A particle in a convex hexagon

The vertices are A(0, 0), B(1, 0), C(4, 1), D(6, 2), E(1, 3) and F(0, 2). Bound the lowest eigenvalue λ of the continuum −∇² with hard walls.

Bounds are rounded outwards (lower ones down, upper ones up), and mean energies are rounded up. Gaps and errors come from the printed bounds.

Each side has a linear function d that vanishes on it, and a point's distance from it is d/|∇d|.

side | function | length | value at (3/2, 3/2) | length/distance
AB | d₁ = y | 1 | 3/2 | 2/3
BC | d₂ = 3y + 1 − x | √10 | 4 | 5/2
CD | d₃ = 2y + 2 − x | √5 | 7/2 | 10/7
DE | d₄ = 16 − x − 5y | √26 | 7 | 26/7
EF | d₅ = x + 2 − y | √2 | 2 | 1
FA | d₆ = x | 2 | 3/2 | 4/3

The area is S = 10.5, the perimeter P = 14.912, and the last column adds up to Q = 10.643. As 3d₂ + d₄ + 4d₅ = 27, the inradius is R ≤ 27/(3√10 + √26 + 4√2) ≤ 1.334. With j = 2.4048255… the first zero of J₀, the classical inequalities for convex regions give:

name | inequality | bound
Hersch | λ ≥ (π/2R)² | 1.386
Makai | λ ≥ (πP/4S)² | 1.244
Faber–Krahn | λ ≥ πj²/S | 1.730
Pólya–Szegő | λ ≤ j²Q/2S | 2.931
Pólya | λ ≤ (πP/2S)² | 4.977

Next, |∇ψ|² = (1/2)(∂xψ − ∂yψ)² + (1/2)(∂xψ + ∂yψ)². The longest chords in these directions are (9/4)×(1, −1) (between E and (13/4, 3/4)) and (8/3)×(1, 1) (between A and (8/3, 8/3)). On a chord t×v, the squared derivative along v costs at least π²/t², so λ ≥ π²(8/81 + 9/128) ≥ 1.668.

Barta's bound is the infimum of −∇²φ/φ for a positive φ. With φ = d₁^0.3 d₂^0.7 d₃^0.3 d₄^0.9 d₅^0.2 d₆^0.8 that ratio is

0.21/d₁² + 2.1/d₂² + 1.05/d₃² + 2.34/d₄² + 0.32/d₅² + 0.16/d₆² − 1.26/(d₁d₂) − 0.36/(d₁d₃) + 2.7/(d₁d₄) + 0.12/(d₁d₅) − 2.94/(d₂d₃) + 17.64/(d₂d₄) + 1.12/(d₂d₅) + 1.12/(d₂d₆) + 4.86/(d₃d₄) + 0.36/(d₃d₅) + 0.48/(d₃d₆) − 1.44/(d₄d₅) + 1.44/(d₄d₆) − 0.32/(d₅d₆).

Exact Bernstein coefficients on 13 triangles show it to be at least 1.53. At (1.4, 1.4), where d = (1.4, 3.8, 3.4, 7.6, 2, 1.4), it is 1.539. This bound is below Faber–Krahn's.

Crouzeix–Raviart elements prove λ₂ ≥ 4.29, so Temple's bound is mean − variance/(4.29 − mean). The trial states are d₁d₂d₃d₄d₅d₆ times a polynomial. The mean energy and variance below belong to the polynomial that is best for Temple, and Rayleigh's upper bound has its own.

degree | terms | mean | variance | Temple | Rayleigh | gap/Rayleigh | time
0 | 1 | 3.811 | 21.4 | no bound | 3.811 | – | 6 ms
1 | 3 | 2.737 | 4.22 | 0.019 | 2.653 | 99% | 8 ms
2 | 6 | 2.6081 | 3.4747 | 0.542 | 2.488 | 78% | 9 ms
4 | 15 | 2.541 | 2.75 | 0.968 | 2.382 | 59% | 20 ms
6 | 28 | 2.497 | 1.973 | 1.396 | 2.356 | 41% | 30 ms
8 | 45 | 2.45332 | 1.301 | 1.744 | 2.3489 | 26% | 40 ms

Lehmann–Goerisch with 741 quintic finite-element functions gives 2.344516 ≤ λ ≤ 2.344521. Measured from the latter, Temple's error at degree 8 is about 140 times Rayleigh's. At C, with 171.9°, ψ grows as r^1.05, but these polynomials as r².